Carrying a lower bound's operators from one geometry to the next: one N–N σ bond and one N–O σ bond of dinitrogen trioxide with its O1–N2 bond stretched to 1.35 Å

Dinitrogen trioxide (N₂O₃, SMILES O=N[N+](=O)[O-], with its heavy atoms numbered from the left), with its O1–N2 bond stretched from 1.16 to 1.35 Å. Bond lengths in Å: N2–N3 1.65. We keep 4 electrons in 4 atom-centred combinations of RHF/6-31G orbitals, and freeze the other 34. They are 1 = sp(O1→N2), 2 = sp(N2→O1), 3 = sp(N2→N3), 4 = sp(N3→N2).

Let a_p and b_p remove an up and a down electron from orbital p, and E_pq = a_p†a_q + b_p†b_q. Then H = Σ h_pq E_pq + ½ Σ (pq|rs) (E_pq E_rs − δ_qr E_ps) is defined by these rounded integrals, with h_pq = h_qp and (pq|rs) = (qp|rs) = (rs|pq). Any others are set to zero. That can drop small repulsion integrals, apart from their mean field, which we add to h. With that and the rounding, this H is only a model of the active space. Energies are in millihartree.
h11 = −2111, h22 = −2372, h33 = −2214, h44 = −1963, h12 = −534, h13 = −38, h14 = −5, h23 = −154, h24 = −37, h34 = −356
(11|11) = 1003, (11|22) = 535, (11|33) = 400, (11|44) = 263, (22|22) = 918, (22|33) = 700, (22|44) = 355, (33|33) = 743, (33|44) = 434, (44|44) = 867
(12|12) = 14, (13|13) = 2, (23|23) = 62, (34|34) = 12
(11|12) = 11, (11|13) = −5, (11|14) = −10, (11|23) = 10, (11|24) = 6, (11|34) = −5, (22|12) = 26, (22|13) = 9, (22|14) = −3, (22|23) = 13, (22|24) = 6, (22|34) = 3, (33|12) = 3, (33|13) = 12, (33|23) = 19, (33|24) = 4, (33|34) = 18, (44|12) = 3, (44|13) = 6, (44|14) = 2, (44|23) = 23, (44|24) = −7, (44|34) = 24
(12|23) = 4, (14|23) = 2, (23|34) = 6

E₀ is the lowest energy of this finite-basis H for 4 electrons with total spin 0. ⟨H⟩ is linear in the moments γ_pq = ⟨E_pq⟩ and Γ(pq|rs) = ⟨E_pq E_rs⟩ − δ_qr γ_ps, the spin-free one- and two-electron reduced density matrices (RDMs). As H is real, we can take the state to be real, with γ_pq = γ_qp and Γ(pq|rs) = Γ(rs|pq) = Γ(qp|sr). Minimizing ⟨H⟩ over all values of the moments that meet a chosen set of necessary conditions is a semidefinite program, and gives a lower bound (the variational 2-RDM method, or bootstrap).

Our operators are the excitations E_pq, the triplet excitations M_pq = √6 b_p†a_q, the singlet pairs S_pq = b_q a_p + b_p a_q, the triplet pairs T_pq = √6 a_q a_p, the hole pairs S† and T†, and c_p = √2 a_p and c†. The square roots only clear fractions. Averaging a state over all directions of its spin leaves γ and Γ unchanged, so we always do so, for trial states too. Then γ and Γ determine the averages of our operators' products. Normal ordering gives
⟨M_pq†M_rs⟩ = 3δ_pr γ_qs − Γ(qp|rs) − 2Γ(qs|rp)
⟨S_pq†S_rs⟩ = Γ(pr|qs) + Γ(ps|qr)
For holes, add 2δ_pq w_rs + 2δ_rs w_pq − δ_ps w_rq − δ_rq w_ps to each Γ(pq|rs), where w = δ − γ.

The N-representability conditions that we impose are:
- Sum rules, two for the number of electrons and one for the total spin: Σ γ_pp = 4, Σ_r Γ(pq|rr) = 3γ_pq and Σ_r Γ(pr|rq) = 0.
- Box bounds: 0 ≤ γ_pp ≤ 2, 0 ≤ Γ(pp|qq) ≤ 4, and any other γ is within ±1 and Γ within ±2.
- ⟨A†A⟩ ≥ 0 for each single operator A above.
- The square O†O has ⟨O†O⟩ ≥ 0 for every real combination O of the operators in a chosen basis, so that their moment matrix ⟨A†B⟩ is positive semidefinite. It has a block for each type of operator, and the constant 1 counts as type E. Complete blocks give the P (S, T), Q (S†, T†) and G (E, M) conditions.

This H is small enough to diagonalize, so we do that first. To make a trial state, we take the main kets of the exact lowest state, and optimize and round their amplitudes. This trial state, which we don't normalize, gives an upper bound. In its kets, pq creates the singlet pair a_p†b_q† + a_q†b_p†, and pp creates a_p†b_p†.
ψ = 200|12 34⟩ + 175|12 44⟩ + 173|11 34⟩ + 149|22 34⟩ + 145|22 44⟩ + 140|11 44⟩ + 131|12 33⟩ + 125|11 33⟩ + 90|22 33⟩ − 22|14 22⟩ − 17|14 33⟩ + 16|11 24⟩ − 14|13 22⟩ − 12|24 33⟩ + 11|13 44⟩ + 10|11 23⟩ + 9|23 44⟩ + 5|14 23⟩
Its energy is U ≈ −7341.852, and its correlation energy, counted from the determinant of its most occupied natural orbitals, is 49. The orbitals hold 1.05, 0.95, 0.90 and 1.10 electrons. By the gap we mean U minus the lower bound, and by a gain or loss a rise or fall of the lower bound. We also solve with complete blocks beforehand, and use that bound and E₀ to judge our progress and decide when to stop.

We start with an empty basis. The bound is then −8879.

At each step we look for single operators or small groups that would rule out the current minimizer, and shortlist them, mainly by cheap estimates that use ψ. We try each candidate by solving again, and keep the one that raises the bound most per operator. Those that we show or work through are picked afterwards: the winner, and a sample that favours large gains and violations. Choices are made before rounding, and ties or very near ties are broken arbitrarily. Gains, losses and computed bounds follow from the rounded gaps, so a very small gain or loss shows as zero. Moments, matrix entries, weights and other diagnostics are each rounded from unrounded values, so they can disagree in the last digits, or show as zero when small. Numbers are computed in floating point unless they are called proved. Proved bounds are rounded outwards, and the windows between them come from the printed numbers, as do percentages. By the minimizer we mean the optimal moments, taken near their analytic centre if they aren't unique.

The dual solution is a certificate: it writes ⟨H⟩ as the bound plus nonnegative terms, such as weighted squares. A term's slack is its value in ψ, so the slacks add up to the gap and show where the bound, or ψ, falls short. In a tight certificate, an operator's square can therefore have a large weight only if the operator nearly annihilates ψ. A certificate's split into squares isn't unique, so squares that we quote in different places can come from different splits.

Step 1. The gap is 1537. We try 22 candidates, and show 4.
Terms with most slack, taking at most one from each block: 194(1 − γ23) has 177; 62(2 + Γ(23|23)) has 124.
The off-diagonal moments that lower the minimizer's energy most, relative to ψ, are γ23 = 1 (0.09 in ψ; coefficient −308 in ⟨H⟩, counting every term with this moment), Γ(12|22) = −2 (0.46 in ψ; coefficient 52 in ⟨H⟩) and Γ(23|23) = −2 (0.00 in ψ; coefficient 62 in ⟨H⟩).
Gains from some candidates: M42, M43 and M44 → 81; M43 and M44 → 35; S22 and S33 → 124; S22† and S33† → 124.
A larger group can help where its members can't. So when progress is slow, we may also add many of a block's operators at once, and repeatedly drop those that the certificate needs least. Of the groups along the way that are small enough for one step (never over 14) and keep over 15% of the gain that the pruning starts with, we take the one that gains most per operator. Blocks that are hardly violated or lack fewer than four operators are left out. A dash means that the operators added gain too little to be worth pruning, or that pruning left no such group.
block | lowest eigenvalue if complete | missing operators | gain from all | group left by pruning | its gain | per operator
E | −12 | 17 | 1468 | 1, E11, E12, E21, E22, E23, E32, E33, E34, E43 | 1165 | 117
M | −23 | 16 | 1457 | M11, M12, M13, M14, M21, M24, M31, M32, M34, M41, M42, M43, M44 | 1252 | 96
S | −13 | 10 | 757 | S11, S12, S13, S14, S22, S23, S24, S33, S34, S44 | 757 | 76
S† | −14 | 10 | 1008 | S11†, S12†, S13†, S14†, S22†, S23†, S24†, S33†, S34†, S44† | 1008 | 101
T | −5.2 | 6 | 326 | T12, T13, T14, T23, T24, T34 | 326 | 54
T† | −5.2 | 6 | 326 | T12†, T13†, T14†, T23†, T24†, T34† | 326 | 54
c† | −2.0 | 4 | 150 | – | – | –
We keep the constant, E11, E12, E21, E22, E23, E32, E33, E34 and E43.

In tables, O combines the new operators, and perhaps some already in the basis, so that its square has a negative average at the minimizer.

Steps 2 to 11, showing only what we keep:
step | gap | add | O | ⟨O†O⟩ | in ψ | gain
2 | 372 | E13 | E13 − 0.7 E11 + 0.7 E33 | −5.7 | 0.82 | 79
3 | 292.6 | E14 | E14 − 0.8 E11 + 0.7 E23 | −5.9 | 1.1 | 79.8
4 | 212.8 | E24 | E24 − 0.8 E33 + 0.6 E22 | −4.1 | 1.1 | 89.2
5 | 123.6 | E42 | E42 + 0.8 E32 + 0.6 E23 − 0.5 E12 | −1.2 | 0.45 | 45.1
6 | 78.5 | M33, M34, M43 | M43 + 0.9 M33 − 0.9 M34 | −1.9 | 0.59 | 31.5
7 | 47.0 | E31 | E13 + E31 | −2.9 | 1.0 | 5.7
8 | 41.3 | M12, M21, M22 | M22 + 0.9 M12 − 0.8 M21 | −1.0 | 0.27 | 32.1
9 | 9.21 | E41 | E41 + 0.9 E32 − 0.8 E11 + 0.8 E12 | −0.22 | 0.080 | 1.34
10 | 7.87 | M13, M41, M42 | M43 + 0.7 M34 − 0.5 M42 + 0.3 M41 − 0.2 M13 | −0.048 | 0.048 | 1.86
11 | 6.01 | S11†, S34†, S44† | S44† + 0.6 S34† + 0.3 S11† | −0.044 | 0.073 | 0.85

With 28 operators added, the gap is 5.16. We stop here to keep the program small. The gap misses our target of 2.330 by a factor of about 2.22, so we loosen our targets for the later geometries by that factor. We try removing each operator in turn, but drop none.

The sum-of-squares certificate for the conditions that we chose, rounded to rational numbers and verified in exact arithmetic, proves E₀ ≥ −7347.02. These are some of its main squares:
weight | operator | slack
873 | E22 + 0.55 E11 + 0.33 E33 − 1.88 + … | 0.2
371 | E11 − 0.42 E12 + 0.4 E21 − 1.07 + … | 0.2
327 | E33 + 0.43 E43 − 0.32 E34 − 1.06 + … | 0.1
131 | M22 + 0.63 M12 − 0.62 M21 + 0.13 M33 + … | 0.2
The sum E11 + E22 counts the electrons in sp(O1→N2) and sp(N2→O1) together, and that number fluctuates much less than its parts: its variance is 0.0079 in ψ, against 0.40 for E22 alone.
The operator E11 − 1.1 E12 takes an electron from the antibonding combination of sp(O1→N2) and sp(N2→O1), φ1 − 1.1φ2 (where φ_p is orbital p), which holds only 0.03 electrons. So its square averages to only 0.087 in ψ, against 1.5 for E11 alone.
The operator E33 − 0.9 E34 takes an electron from the antibonding combination of sp(N2→N3) and sp(N3→N2), φ3 − 0.9φ4, which holds only 0.04 electrons. So its square averages to only 0.10 in ψ, against 1.2 for E33 alone.

With the trial state, we have proved −7347.02 ≤ E₀ ≤ −7341.85, a window of 5.17, or 11% of ψ's correlation energy. Our earlier diagonalization gave E₀ ≈ −7341.96, so the lower bound is off by 5.06 and the upper by 0.11.

The next geometry: 4 electrons in 4 orbitals of dinitrogen trioxide with its O1–N2 bond stretched to 2.00 Å. The orbitals are now 1 = p(O1), 2 = p(N2), 3 = p(N2→N3), 4 = sp(N3→N2). We number each geometry's orbitals to match the last as well as we can, by their names, integrals and mean-field density, and carry each operator over by those numbers. H now has these integrals:
h11 = −1007, h22 = −2200, h33 = −2327, h44 = −2025, h12 = 82, h13 = 46, h14 = 24, h23 = −6, h24 = 5, h34 = −350
(11|11) = 808, (11|22) = 291, (11|33) = 268, (11|44) = 198, (22|22) = 721, (22|33) = 648, (22|44) = 355, (33|33) = 736, (33|44) = 430, (44|44) = 885
(12|12) = 4, (13|13) = 3, (23|23) = 44, (24|24) = 2, (34|34) = 11
(11|12) = 15, (11|13) = 7, (11|14) = −4, (11|23) = −6, (11|24) = −2, (22|12) = 8, (22|13) = 4, (22|14) = −2, (22|23) = 5, (22|34) = 5, (33|12) = 10, (33|13) = −2, (33|14) = −2, (33|23) = 5, (33|34) = 13, (44|13) = −9, (44|14) = 2, (44|24) = −3, (44|34) = 17
(12|23) = −2, (13|23) = 2, (13|34) = −2

As before, we first diagonalize H, solve with complete blocks, and make a trial state:
ψ = 200|22 34⟩ + 179|22 44⟩ + 128|22 33⟩ − 67|12 34⟩ − 50|12 33⟩ − 48|12 44⟩ − 18|14 22⟩ − 13|13 22⟩ − 10|33 44⟩ + 9|11 34⟩ + 8|11 33⟩ + 5|11 44⟩ − 4|14 23⟩ − 3|11 23⟩ − 3|11 24⟩
Its energy is U ≈ −6197.113, and its correlation energy, counted from the determinant of its most occupied natural orbitals, is 33. The orbitals hold 0.18, 1.83, 0.90 and 1.10 electrons, each rounded separately.

With the same 28 operators, the bound is −6204.38 and the gap is 7.27. This is what removing some of them would lose, for the last H and for this one:
operator | loss before | loss now
E11 | 273.7 | 73.6
E23 | 132.2 | 83.4
E24 | 2.30 | 4.99
E31 | 5.65 | 8.86
E41 | 2.34 | 5.98
E42 | 4.61 | 5.60
M42 | 0.93 | 0.06

Step 1. The gap is 7.27. We try 22 candidates, and show 9.
Terms with most slack: the square of E23 + 0.5 E32 − 0.48 E24 − 0.47 E41 + … with weight 50 has 3.3.
(a) The minimizer has Γ(23|24) = 0.13 (0.03 in ψ; coefficient 0 in ⟨H⟩) and Γ(12|33) = −0.557 (−0.522 in ψ; coefficient 20 in ⟨H⟩). For A = M23, B = M13 and C = M42,
⟨A†A⟩ = 3γ33 − 2Γ(22|33) − Γ(23|32) = 0.341
⟨A†B⟩ = −2Γ(12|33) − Γ(13|32) = 0.847, ⟨B†B⟩ = 3γ33 − 2Γ(11|33) − Γ(13|31) = 2.42
⟨A†C⟩ = −3Γ(23|24) = −0.39, ⟨B†C⟩ = −Γ(13|24) − 2Γ(14|23) = 0.15, ⟨C†C⟩ = 3γ22 − 2Γ(22|44) − Γ(24|42) = 2.34
So O = A − 0.4B + 0.2C has ⟨O†O⟩ = −0.036, against 0.090 in ψ.
Adding M23 gains 0.71.
(b) The minimizer has Γ(13|13) = −0.036 (0.00 in ψ; coefficient 3 in ⟨H⟩), Γ(11|11) = 0, Γ(13|14) = 0.001, Γ(33|33) = 0.29, Γ(33|34) = 0.415, Γ(33|44) = 0.65 and Γ(34|43) = 0.59. For O = S11 + 0.7 S33 − 0.5 S34,
⟨O†O⟩ = 2Γ(11|11) + 0.98Γ(33|33) + 0.25[Γ(33|44) + Γ(34|43)] + 2.8Γ(13|13) − 2Γ(13|14) − 1.4Γ(33|34) = 0.000 + 0.284 + 0.310 − 0.101 − 0.002 − 0.581 = −0.090, against 0.0079 in ψ.
Adding S11, S33 and S34 gains 1.04.
(c) The minimizer has Γ(24|24) = −0.15 (−0.02 in ψ; coefficient 2 in ⟨H⟩) and Γ(22|22) = 1.56 (1.66 in ψ). For A = S22† and B = S44†,
⟨A†A⟩ = 4 − 4γ22 + 2Γ(22|22) = 0
⟨A†B⟩ = 2Γ(24|24) = −0.30, ⟨B†B⟩ = 4 − 4γ44 + 2Γ(44|44) = 0.53
So O = A + 0.4B has ⟨O†O⟩ = −0.16, against 0.072 in ψ.
Adding S22† gains 2.01.
Gains from other candidates: M14 → 0.11; M23 and M24 → 1.02; M31 → 0.06; S11 and S12 → 0.99; S22, S34 and S44 → 1.73; S33† → 0.25.
We keep S22†, which puts a singlet pair into p(N2). To see why S22† and S11† go together, note that S22†|11 34⟩ = S11†|22 34⟩. These kets have amplitudes 9 and 200 in ψ, so they cancel in S22† − 0.045 S11†. Its square averages to 0.0029 in ψ, against 0.0090 for S22† alone. The new certificate has S22† in the square of S22† + 0.11 S44† − 0.04 S34† − 0.04 S11†, with weight 45.

Step 2. The gap is 5.26. We try 23 candidates, and show 10.
Slack in each block or other part of the certificate, leaving out any that rounds to zero: box bounds 0.5, single operators 0.5, E 3.6, M 0.2, S† 0.5.
Terms with most slack: the square of E11 + 0.89 E23 + 0.77 E32 − 0.74 E41 + … with weight 33 has 1.4; 142Γ(11|11) has 0.5.
(a) The minimizer has Γ(11|11) = 0 (0.004 in ψ), Γ(11|12) = −0.027, Γ(11|22) = 0.20 and Γ(12|21) = 0.19. For O = S11 + 0.1 S12,
⟨O†O⟩ = 2Γ(11|11) + 0.01[Γ(11|22) + Γ(12|21)] + 0.4Γ(11|12) = 0.0000 + 0.0039 − 0.0108 = −0.0069, against 0.0011 in ψ.
Adding S11 and S12 gains 0.81.
(b) The minimizer has Γ(24|33) = −0.05 (−0.01 in ψ; coefficient 0 in ⟨H⟩) and Γ(44|44) = 0.466 (0.470 in ψ). For A = S44†, B = S34† and C = S23†,
⟨A†A⟩ = 4 − 4γ44 + 2Γ(44|44) = 0.5389
⟨A†B⟩ = −2γ34 + 2Γ(34|44) = −0.8180, ⟨B†B⟩ = 2 − γ33 − γ44 + Γ(33|44) + Γ(34|43) = 1.243
⟨A†C⟩ = 2Γ(24|34) = −0.037, ⟨B†C⟩ = −γ24 + Γ(23|34) + Γ(24|33) = 0.025, ⟨C†C⟩ = 2 − γ22 − γ33 + Γ(22|33) + Γ(23|32) = 0.09
So O = A + 0.65B + 0.2C has ⟨O†O⟩ = −0.0040, against 0.0039 in ψ.
Adding S23† gains 0.16.
(c) The minimizer has Γ(23|23) = −0.10 (−0.02 in ψ; coefficient 44 in ⟨H⟩) and Γ(22|22) = 1.59 (1.66 in ψ). For A = S22†, B = S33† and C = S34†,
⟨A†A⟩ = 4 − 4γ22 + 2Γ(22|22) = 0.02
⟨A†B⟩ = 2Γ(23|23) = −0.197, ⟨B†B⟩ = 4 − 4γ33 + 2Γ(33|33) = 0.93
⟨A†C⟩ = 2Γ(23|24) = 0.15, ⟨B†C⟩ = −2γ34 + 2Γ(33|34) = −1.07, ⟨C†C⟩ = 2 − γ33 − γ44 + Γ(33|44) + Γ(34|43) = 1.24
So O = A + 0.8B + 0.5C has ⟨O†O⟩ = −0.10, against 0.044 in ψ.
Adding S33† gains 1.31.
Gains from other candidates: M11 → 0.11; M14 → 0.12; M31 and M32 → 0.72; S11 and S22 → 0.56; S12† → 0.44; T12 and T23 → 0.56; T14† and T34† → 0.56.
We keep S33†, which puts a singlet pair into p(N2→N3). The operator S33† + 1.1 S34† puts an electron into the bonding combination of p(N2→N3) and sp(N3→N2), φ3 + 1.1φ4, which already holds 1.96 electrons. So its square averages to only 0.083 in ψ, against 1.0 for S33† alone. The new certificate has S33† in the square of S34† + 0.93 S22† + 0.74 S44† + 0.7 S33† + …, with weight 30.

With 2 operators added, the gap is 3.95. We stop here, because the gap meets our loosened target of 4.55, though it misses the original one of 2.053. Complete blocks would leave 0.858. We try removing each operator in turn, and drop M41 and M42, which add little. The gap is then 3.95.

The sum-of-squares certificate for the conditions that we chose, rounded to rational numbers and verified in exact arithmetic, proves E₀ ≥ −6201.07. These are some of its main squares:
weight | operator | slack
508 | E33 + 0.68 E22 + 0.46 E11 − 2.25 + … | 0.26
294 | E11 + 0.55 E22 + 0.12 E12 − 1.18 + … | 0.99
36 | S34† + 0.95 S44† + 0.43 S33† + … | 0.05
33 | M33 + 0.75 M43 − 0.59 M34 + 0.58 M21 + … | 0.05
The sum E11 + E22 counts the electrons in p(O1) and p(N2) together, and that number fluctuates much less than its parts: its variance is 0.0091 in ψ, against 0.15 for E22 alone.

With the trial state, we have proved −6201.07 ≤ E₀ ≤ −6197.11, a window of 3.96, or 12% of ψ's correlation energy. Our earlier diagonalization gave E₀ ≈ −6197.28, so the lower bound is off by 3.79 and the upper by 0.17.

The next geometry: 4 electrons in 4 orbitals of dinitrogen trioxide with its O1–N2 bond stretched to 2.95 Å. H now has these integrals:
h11 = −673, h22 = −2170, h33 = −2327, h44 = −2071, h12 = 16, h13 = 12, h14 = 5, h34 = −351
(11|11) = 802, (11|22) = 190, (11|33) = 177, (11|44) = 148, (22|22) = 698, (22|33) = 637, (22|44) = 355, (33|33) = 735, (33|44) = 434, (44|44) = 898
(23|23) = 43, (24|24) = 2, (34|34) = 11
(11|12) = 8, (11|13) = 3, (11|23) = −3, (11|24) = −2, (22|12) = 4, (22|34) = 2, (33|12) = 4, (33|34) = 10, (44|13) = −2, (44|34) = 17

As before, we first diagonalize H, solve with complete blocks, and make a trial state:
ψ = 100|22 34⟩ + 93|22 44⟩ + 62|22 33⟩ − 7|12 34⟩ − 6|33 44⟩ − 5|12 33⟩ − 5|12 44⟩
Its energy is U ≈ −6175.510, and its correlation energy, counted from the determinant of its most occupied natural orbitals, is 26. The orbitals hold 0.01, 1.99, 0.85 and 1.15 electrons.

With the same 28 operators, the bound is −6176.233 and the gap is 0.723. This is what removing some of them would lose, for the last H and for this one:
operator | loss before | loss now
E11 | 79.2 | 11.62
E12 | 2.59 | 0.485
E21 | 2.75 | 0.232
E22 | 56.7 | 1.565
E33 | 67.8 | 6.19
E41 | 10.51 | 0.621
M21 | 1.50 | 0.096
M33 | 2.02 | 0.153
M43 | 1.85 | 0.170
S33† | 1.35 | 0.816

We add nothing here, because the gap meets our loosened target of 2.474, and it meets the original one of 1.116 too. Complete blocks would leave 0.324. We try removing each operator in turn, and drop M13 and S11†, which add little. The gap is then 0.744.

The sum-of-squares certificate for the conditions that we chose, rounded to rational numbers and verified in exact arithmetic, proves E₀ ≥ −6176.255. These are some of its main squares:
weight | operator | slack
499 | E33 + 0.64 E22 + 0.45 E43 − 2.26 + … | 0.11
117 | E23 + 0.58 E24 − 0.26 E42 − 0.2 E32 + … | 0.04
69 | S44† + 0.97 S34† + 0.39 S33† + 0.14 S22† | 0.001
20 | M33 + 0.65 M43 − 0.65 M34 + 0.25 M21 + … | 0.01
The operator E42 + 0.9 E32 puts an electron into the bonding combination of sp(N3→N2) and p(N2→N3), φ4 + 0.9φ3, which already holds 1.96 electrons. So its square averages to only 0.064 in ψ, against 0.85 for E42 alone.

With the trial state, we have proved −6176.255 ≤ E₀ ≤ −6175.510, a window of 0.745, or 2.9% of ψ's correlation energy. Our earlier diagonalization gave E₀ ≈ −6175.818, so the lower bound is off by 0.437 and the upper by 0.308.

Here is a summary, with the gap that each H has if we give it the final basis, or complete blocks:
O1–N2 in Å | gap at first | added | dropped | kept | gap then | with the final basis | with complete blocks
1.35 | 1537 | 28 | 0 | 28 | 5.16 | 7.32 | 1.021
2 | 7.27 | 2 | 2 | 28 | 3.95 | 4.44 | 0.858
2.95 | 0.723 | 0 | 2 | 26 | 0.744 | 0.744 | 0.324